Lowest level of a quantum-well structure with 500 meV barriers

In this cross-section the outer rectangles reach to infinity. The inner columns are 5, 5 and 8 nm wide, and the inner rows, from the top, 3 and 4 nm high.

  1   [2]   3    4    5
 [6]  [7]  [8]  [9]  10
 11  [12]  13  [14]  15
 16   17   18   19   20

Brackets mark the well material, with V = 0 and effective mass m = 0.04. Elsewhere V = 500 meV and m = 0.08. Bound the lowest level E of −∇·c∇ + V in the plane, where c = (38.1/m) meV·nm², and its binding energy below the continuum of the quantum wells. Where is the coarse lower bound's slack?

Bounds, including those on the binding energy, are rounded outwards (lower ones down, upper ones up). Gaps and binding energies come from the printed bounds.

In meV and nm, c = 952.5 in the well and 476.3 outside. Motion along any one column or row costs at least that line's one-dimensional lowest level ε.

line | well widths | ε ≥
column 1, 6, 11, 16 | 3 nm | 207
column 2, 7, 12, 17 | unbounded | 0
column 3, 8, 13, 18 | 3 nm | 207
column 4, 9, 14, 19 | 7 nm | 80.3
column 5, 10, 15, 20 | no well | 500
row 1, 2, 3, 4, 5 | 5 nm | 121.8
row 6, 7, 8, 9, 10 | unbounded | 0
row 11, 12, 13, 14, 15 | 5 nm and 8 nm | 67.1
row 16, 17, 18, 19, 20 | no well | 500

The outermost lines put the continuum's edge between 121.880 and 121.881. With ε as the potential along the other axis, and the smaller c throughout, the adiabatic bound is E ≥ 69.2 by columns and 70.5 by rows. Hard walls around an 8×7 nm rectangle give E ≤ 952.5×113π²/3136 ≤ 338.8, too high to show binding.

Hersch's method gives each shared border its own number p, and adds p∫ψ² over that border to the energy on one side and −p∫ψ² on the other, which changes nothing in total. Each rectangle then separates into intervals with these Robin coefficients at their ends (c∂ψ/∂n + pψ = 0), and E is at least the lowest rectangle's level. The table gives each interval's two coefficients and its ground state, with rounded constants and coordinates measured within the rectangle, and adds up the exact levels, each rounded down.

rectangle | x ends: ground state | y ends: ground state | level ≥
1 | (open, −390): exp(0.819x) | (−180, open): exp(−0.378y) | 500 − 319.4 − 68.1 = 112.5
2 | (390, 390): cos(0.347x − 0.87) | (−60, open): exp(−0.0630y) | 114.7 − 3.8 = 110.9
3 | (−390, −150): cosh(0.820(5−x) − 0.40) | (−180, open): exp(−0.378y) | 500 − 320.2 − 68.1 = 111.7
4 | (150, 370): sin(0.264(8−x) + 0.33) | (−440, open): exp(−0.924y) | 500 + 33.2 − 406.6 = 126.6
5 | (−370, open): exp(−0.777x) | (−210, open): exp(−0.441y) | 500 − 287.5 − 92.6 = 119.9
6 | (open, −170): exp(0.178x) | (320, 180): cos(0.389y − 0.71) | −30.4 + 143.7 = 113.3
7 | (170, 140): cos(0.239x − 0.64) | (120, 60): cos(0.244y − 0.48) | 54.2 + 56.4 = 110.6
8 | (−140, 90): cosh(0.163(5−x) + 0.66) | (300, 180): cos(0.383y − 0.69) | −25.4 + 139.3 = 113.9
9 | (−90, 430): sin(0.0317(8−x) + 0.070) | (30, 440): cos(0.342y − 0.092) | 0.9 + 111.3 = 112.2
10 | (−430, open): exp(−0.903x) | (−90, 210): sin(0.0230(3−y) + 0.052) | 500 − 388.3 + 0.2 = 111.9
11 | (open, −280): exp(0.588x) | (190, −320): cosh(0.673y + 0.68) | 500 − 164.7 − 216.1 = 119.2
12 | (280, 300): cos(0.310x − 0.76) | (470, −120): sin(0.141y + 0.28) | 91.6 + 18.8 = 110.4
13 | (−300, −240): cosh(0.646(5−x) − 1.0) | (200, −300): cosh(0.632y + 0.80) | 500 − 198.8 − 190.0 = 111.2
14 | (240, 460): sin(0.240(8−x) + 0.46) | (450, −30): sin(0.242y + 0.47) | 54.8 + 55.7 = 110.5
15 | (−460, open): exp(−0.966x) | (300, 90): sin(0.375y + 0.54) | 500 − 444.4 + 67.0 = 122.6
16 | (open, −380): exp(0.798x) | (open, −190): exp(0.399y) | 500 − 303.3 − 75.9 = 120.8
17 | (380, 370): sin(0.429x + 0.49) | (open, −470): exp(0.987y) | 500 + 87.5 − 463.9 = 123.6
18 | (−370, −340): cosh(0.789(5−x) − 1.5) | (open, −200): exp(0.420y) | 500 − 296.3 − 84.0 = 119.7
19 | (340, 300): sin(0.290x + 0.39) | (open, −450): exp(0.945y) | 500 + 40.1 − 425.2 = 114.9
20 | (−300, open): exp(−0.630x) | (open, −300): exp(0.630y) | 500 − 189.0 − 189.0 = 122.0

Hence E ≥ 110.4, set by rectangle 12. Subdividing tightens this. Each row below uses the optimal p on its grid for the lower bound, and Rayleigh–Ritz with piecewise biquadratic functions for the upper one. Those end in exponential tails.

parts per inner side | per open side | numbers p | lower | upper | gap/binding | time
1 | 1 | 31 | 111.5 | 133.7 | 608% | 8 ms
2 | 2 | 142 | 116.9 | 119.3 | 66% | 30 ms
4 | 4 | 604 | 117.82 | 118.32 | 14% | 80 ms
8 | 8 | 2488 | 118.11 | 118.24 | 3.6% | 0.6 s
16 | 17 | 10676 | 118.200 | 118.231 | 0.85% | 3.5 s

It binds by 3.649 to 3.681 meV (the table divides by the first), where the adiabatic bound allows 51.4 and the certificate 11.5.

With undivided rectangles, the best p makes all 20 levels equal, and their Lagrange multipliers act as probabilities. On the best trial state the 20 inequalities have a total slack of 118.231 − 111.5 ≈ 6.7. The shares, uncertified, are:

rectangle | multiplier | trial probability | slack
2 | 45.1% | 51.2% | 3.0%
7 | 17.0% | 17.4% | 3.8%
12 | 10.0% | 9.1% | 2.4%
8 | 7.2% | 4.9% | 8.0%
6 | 6.8% | 4.0% | 9.4%
3 | 2.9% | 3.6% | 29.1%
1 | 2.9% | 3.4% | 26.5%
14 | 2.7% | 1.9% | 1.0%
9 | 2.4% | 1.7% | 1.6%
13 | 1.2% | 1.2% | 6.7%
11 | 1.1% | 1.0% | 7.1%
4 | 0.2% | 0.2% | 0.6%
the other eight together | 0.5% | 0.4% | 0.8%